Bounds on the pair-binding energy of a sawtooth ring of 6 triangles in the attractive Hubbard model

The 12 sites have one orbital each, and the 18 bonds are 1–2–3–4–5–6, 1–6, 1–7, 1–8, 2–7, 2–9, 3–9, 3–10, 4–10, 4–11, 5–11, 5–12, 6–8 and 6–12. The Hamiltonian is H = −t Σ hᵢⱼ + U Σ nᵢ↑nᵢ↓, where hᵢⱼ = Σσ (c†ᵢσ cⱼσ + h.c.) hops along a bond. Here t = 1 and U = −6, so energies are in units of t.

E(N) is the lowest energy of this finite lattice model with N electrons and any spin. We bound Δ = E(10) + E(8) − 2E(9).

Bounds are rounded outwards (lower ones down, upper ones up). Differences and percentages come from the printed numbers.

The one-electron levels are −3.2361, −2.3028 (twice), −0.6180 (twice), 0, 1.2361, 1.3028 (twice), 1.6180 (twice) and 2, so nine free electrons leave an open shell, with three in the two orbitals at −0.6180.

energy | N = 8 | N = 9 | N = 10 | second difference
free electrons | −16.9194 | −17.5374 | −18.1554 | 0.0000
least interaction energy | −24 | −24 | −30 | −6
best determinant found (upper bounds) | −28.635 | −30.362 | −34.683 | −2.594
Lanczos vector (upper bounds) | −30.812 | −32.633 | −36.991 | −2.537

The Lanczos vectors have spins 0, 1/2 and 0. To prove Δ < 0, a lower bound on E(9) must exceed the mean of its neighbours' upper bounds, −33.9015. For each N we minimize ⟨H⟩ over moments for which ⟨A†B⟩ is a positive semidefinite matrix and ⟨A†(Σnᵢ − N)⟩ = 0, averaging over the 12 permutations of the sites that preserve H, and verify the dual solution in interval arithmetic. For N = 9 every multiplet has a member with total Sᶻ = ½, so that is fixed too. Rung 0 draws A and B from 1, cᵢσ, nᵢ, nᵢ↑nᵢ↓, cᵢ↑cᵢ↓ and the spins Sᵢ, and each later rung adds a family, all together with adjoints, spin-rotated images and i ↔ j.

rung | added | most moments | seconds | E(8) ≥ | E(9) ≥ | E(10) ≥ | Δ ≥ | Δ ≤
0 | – | 105 | 0.2 | −40.920 | −41.538 | −48.156 | −23.810 | 15.273
1 | nᵢ↓cᵢ↑ on the 12 sites | 147 | 0.2 | −32.020 | −34.580 | −38.482 | −5.236 | 1.357
2 | c†ⱼ↓cᵢ↑cᵢ↓ on the 18 bonds | 378 | 0.8 | −31.881 | −34.230 | −38.282 | −4.897 | 0.657
3 | nᵢcⱼ↑ on the 18 bonds | 749 | 1.6 | −31.258 | −33.635 | −37.500 | −3.492 | −0.533
4 | c†ᵢσ cⱼσ′ and cᵢσ cⱼσ′ on the 18 bonds | 1092 | 4.2 | −31.243 | −33.616 | −37.486 | −3.463 | −0.571
5 | c†ₖ↓cᵢ↑cᵢ↓ on the 24 pairs i, k two bonds apart | 1817 | 11 | −31.162 | −33.493 | −37.377 | −3.273 | −0.817
6 | nᵢcₖ↑ on the 24 pairs i, k two bonds apart | 2615 | 27 | −31.120 | −33.393 | −37.320 | −3.174 | −1.017
7 | Sᶻᵢcⱼ↑ + S⁻ᵢcⱼ↓ on the 18 bonds | 3523 | 58 | −31.077 | −33.275 | −37.273 | −3.084 | −1.253

Rung 3 is the first to prove Δ < 0, so no chemical potential makes N = 9 the ground state. Moving one electron between two separate copies that hold 9 each lowers their total energy by 1.253 to 3.084. The last brackets on the three energies are 0.265, 0.642 and 0.282 wide, which makes that on Δ 1.831 wide, or 72% of the trial states' |Δ|.

Rung 6 gives these bounds when it is told less about the sector. With only the mean number fixed, it admits an equal mixture of 8 and 10 electrons, so no list of operators could prove Δ < 0.

rung 6 with | E(8) ≥ | E(9) ≥ | E(10) ≥ | Δ ≥ | Δ ≤
no condition on Sᶻ | −31.120 | −34.259 | −37.320 | −3.174 | 0.715
only ⟨Σnᵢ⟩ = N | −31.120 | −34.259 | −37.320 | −3.174 | 0.715

These are some of the last rung's uncertified moments, with the symmetry-averaged trial states' in brackets.

moment | N = 8 | N = 9 | N = 10
⟨n₁⟩ | 0.819 (0.822) | 0.838 (0.832) | 0.806 (0.796)
⟨n₇⟩ | 0.514 (0.511) | 0.662 (0.668) | 0.861 (0.871)
Σ⟨nᵢ↑nᵢ↓⟩ | 3.078 (3.068) | 3.297 (3.218) | 4.054 (4.042)

Around other electron numbers, rung 5 gives:

N | E(N) ≥ | E(N) ≤ | Δ ≥ | trial Δ | Δ ≤
5 | −19.788 | −19.343 | – | – | –
6 | −24.515 | −24.259 | 1.702 | 2.780 | 3.292
7 | −27.028 | −26.395 | −2.887 | −2.281 | −1.015
8 | −31.162 | −30.812 | 1.103 | 2.596 | 3.296
9 | −33.493 | −32.633 | −3.273 | −2.537 | −0.817
10 | −37.377 | −36.991 | 1.007 | 2.644 | 3.416
11 | −39.482 | −38.705 | −3.211 | −2.545 | −0.991
12 | −43.244 | −42.964 | 1.528 | 3.152 | 3.712
13 | −44.918 | −44.071 | – | – | –